Exactly solvable pieces for the mixed-spin (1, 3/2) Heisenberg model on the square-kagome lattice, J = (1, 1)

Spins 1 (A sites) and 3/2 (B sites) sit on the infinite square-kagome lattice (corner-sharing triangles around squares and octagons). Its 2D cell has six sites (A1, A2, B1 to B4), and B2(0,1) is B2 shifted by (0,1) cells. Each cell's twelve bonds form two symmetry classes:
class 1, J₁ = 1: A1–B1, A1–B2(0,1), A1–B3, A1–B4(0,1), A2–B1(−1,0), A2–B2(−1,0), A2–B3, A2–B4 (making a connected net)
class 2, J₂ = 1: B1–B2, B1–B3, B2–B4, B3–B4 (making squares)
H = Σ J Sᵢ·Sⱼ counts each bond once, with ħ = 1. Bound the ground-state energy per site, e.

Decimal bounds are rounded outwards (lower ones down, upper ones up). Gaps and percentages come from the printed numbers.

Let cₖ be the mean of ⟨S·S⟩ over class k. The classes have 4/3 and 2/3 bonds per site, so e = (4/3)c₁ + (2/3)c₂. An operator inequality on a small piece, averaged over its symmetry copies, constrains c₁ and c₂ in any state. Minimizing e under such constraints gives a lower bound. A piece's sites are numbered as listed, and a sum of spins shares its letter with its quantum number.

Single bonds allow −5/2 ≤ c₁ ≤ 3/2 for spins 1 and 3/2 and −15/4 ≤ c₂ ≤ 9/4 for spins 3/2 and 3/2, so e ≥ −35/6, with the optimum c = (−5/2, −15/4).

Stars.
(a) On the four-arm star {A1, B1, B3, B2(0,1), B4(0,1)}, K = S₂+S₃+S₄+S₅ and T = S₁+K give S₁·K = (1/2)T(T+1) − (1/2)K(K+1) − 1, with minimum −7 at (K, T) = (6, 5) (next −6 at (5, 4), then −5 at (4, 3)). Its four bonds of class 1 give 4c₁ ≥ −7, which the last optimum's −10 violates.
(b) On the four-arm star {B1, A1, A2(1,0), B2, B3}, K = S₂+S₃+S₄+S₅ and T = S₁+K give S₁·K = (1/2)T(T+1) − (1/2)K(K+1) − 15/8, with minimum −9 at (K, T) = (5, 7/2) (next −15/2 at (4, 5/2), then −6 at (3, 3/2)). Its bonds 1–2, 1–3 (class 1) and 1–4, 1–5 (class 2) give 2c₁ + 2c₂ ≥ −9, which the last optimum's −25/2 violates.
By (a) and (b), e = (1/6)(4c₁) + (1/3)(2c₁ + 2c₂) ≥ −7/6 − 3 = −25/6, now at c = (−7/4, −11/4).

Simplices.
(c) On the triangle {A1, B1, B3}, T = S₁+S₂+S₃ gives S₁·S₂ + S₁·S₃ + S₂·S₃ = (1/2)T(T+1) − 19/4, with minimum −19/4 at T = 0 (next −15/4 at 1, then −7/4 at 2). Its bonds 1–2, 1–3 (class 1) and 2–3 (class 2) give 2c₁ + c₂ ≥ −19/4, which the last optimum's −25/4 violates.
By (c), e = (2/3)(2c₁ + c₂) ≥ −19/6, now at c = (−7/8, −3).

Complete multipartite pieces gain nothing, as c = (−7/8, −3) still satisfies the one inequality kept for these pieces: 4c₂ ≥ −12, from equal weights on the square {B1, B4, B2, B3} (opposite corners first).

Pieces with weighted inner bonds.
(d) On the bow tie {A1, B1, B3, B2(0,1), B4(0,1)}, K = S₂+S₃, L = S₄+S₅, M = K+L and T = S₁+M give 2S₁·M + S₄·S₅ + S₂·S₃ = T(T+1) − M(M+1) + (1/2)L(L+1) + (1/2)K(K+1) − 19/2, with minimum −23/2 at (K, L, M, T) = (1, 1, 2, 1), (1, 2, 3, 2) and (2, 2, 4, 3) (next −21/2), up to swapping like groups of sites. Its bonds 1–2, 1–3, 1–4, 1–5 (class 1) and 2–3, 4–5 (class 2), counted with their weights, give 8c₁ + 2c₂ ≥ −23/2, which the last optimum's −13 violates.
(e) On the bow tie {B1, A1, B3, A2(1,0), B2}, K = S₂+S₃, L = S₄+S₅, M = K+L and T = S₁+M give 5S₁·M + 3S₄·S₅ + 3S₂·S₃ = (5/2)T(T+1) − (5/2)M(M+1) + (3/2)L(L+1) + (3/2)K(K+1) − 213/8, with minimum −36 at (K, L, M, T) = (3/2, 3/2, 3, 3/2), (3/2, 5/2, 4, 5/2) and (5/2, 5/2, 5, 7/2) (next −33 at (1/2, 3/2, 2, 1/2) and (1/2, 5/2, 3, 3/2)), up to swapping like groups of sites. Its bonds 1–2, 1–4, 2–3, 4–5 (class 1) and 1–3, 1–5 (class 2), counted with their weights, give 16c₁ + 10c₂ ≥ −36, which the last optimum's −44 violates.
By (d) and (e), e = (1/18)(8c₁ + 2c₂) + (1/18)(16c₁ + 10c₂) ≥ −23/36 − 2 = −95/36, now at c = (−43/48, −13/6).

Trial states give upper bounds.
Point the spins in a plane, with A1 at 0°, A2 at 0°, B1 at 110°, B2 at 250°, B3 at 250°, B4 at 110° in every cell. Then c₁ = (3/2)cos 110° and c₂ = (9/4)cos 140°, so e ≤ −1.8331.
Put B2 and B3 down and A1, A2, B1 and B4 up in every cell. Then 4 of 8 and 4 of 4 bonds are antiparallel, so c = (0, −9/4) and e ≤ −3/2 = −1.5.
On each antiparallel bond, with i up and j down, now apply exp(−2iθ SˣᵢSʸⱼ), and write s = sin θ, u = cos θ. These gates commute, and a partner of spin S shortens a site's mean spin by u^(2S). Summing 2S over a site's partners gives m = 6 (A1, A2, B1, B4) and 10 (B2, B3). With g = uᵐ⁻¹, a gated bond's ⟨S·S⟩ is multiplied by gᵢgⱼ + s(gᵢ + gⱼ), and any other's by u^(2S) for each partner that its ends don't share:
  c₁ = (3/4)u⁶ − (3/4)u¹⁴ − (3/4)su⁵ − (3/4)su⁹
  c₂ = −(9/4)u¹⁴ − (9/4)su⁵ − (9/4)su⁹
At s = 0.16, c ≈ (−0.1509, −2.5342) and e ≤ −1.8906.
Or isolate the square {B1, B4, B2, B3}, repeated in every cell, and leave the other two spins unpolarized. Rotation-averaged ground states make all other bonds vanish. On {B1, B4, B2, B3}, K = S₁+S₂, L = S₃+S₄ and T = K+L give K·L = (1/2)T(T+1) − (1/2)L(L+1) − (1/2)K(K+1), with minimum −12 at (K, L, T) = (3, 3, 0). So e ≤ (−12)/6 = −2.

Each row keeps the pieces above it, except in the last column. Gaps run from the exact fractions above to the −2 of the product of pieces, relative to its magnitude.
pieces added | inequalities kept for these pieces (the strongest for each left side) | e ≥ | gap | e ≥ from these and single bonds
single bonds | 4 | −5.8334 | 192% | −5.8334
stars | 5 | −4.1667 | 108% | −4.1667
simplices | 1 | −3.1667 | 58% | −3.1667
complete multipartite pieces | 1 | −3.1667 | 58% | −5.3334
pieces with weighted inner bonds | 21 | −2.6389 | 32% | −2.6389
The last column also rests on:
  for complete multipartite pieces, e = (4/3)c₁ + (1/6)(4c₂) ≥ −10/3 − 2 = −16/3
Of the inequalities kept in all rows together, 22 aren't printed above, as no bound in the table needs them.

So −2.6389 ≤ e ≤ −2.0000. The product of pieces, with c = (0, −3), leaves slack 11/2 in (d) and 6 in (e). Multiplied by 1/18 and 1/18, that is 48% and 52% of the gap of 23/36. With e ≤ −2, single bonds and the lettered inequalities force −1.375 ≤ c₁ ≤ 0.375; c₂ ≤ −0.250.

Varying J₂ alone also uses:
  8c₁ + 10c₂ ≥ −33, from weights 5 (1–2, 1–3, 1–4) and 3 (3–4) on the tailed triangle {B1, B2, A1, B3}
  12c₁ + 2c₂ ≥ −33/2, from weights 3 (1–2, 1–3, 1–4, 1–5) and 1 (2–3, 4–5) on the bow tie {A1, B1, B3, B2(0,1), B4(0,1)}
The bound is then a broken line:
J₂ | optimal c | e ≥
0 to 1/3 | (−7/4, 9/4) | −7/3 + (3/2)J₂
1/3 to 1/2 | (−5/4, −3/4) | −5/3 − (1/2)J₂
1/2 to 5/4 | (−43/48, −13/6) | −43/36 − (13/9)J₂
5/4 to 2 | (−3/8, −3) | −1/2 − 2J₂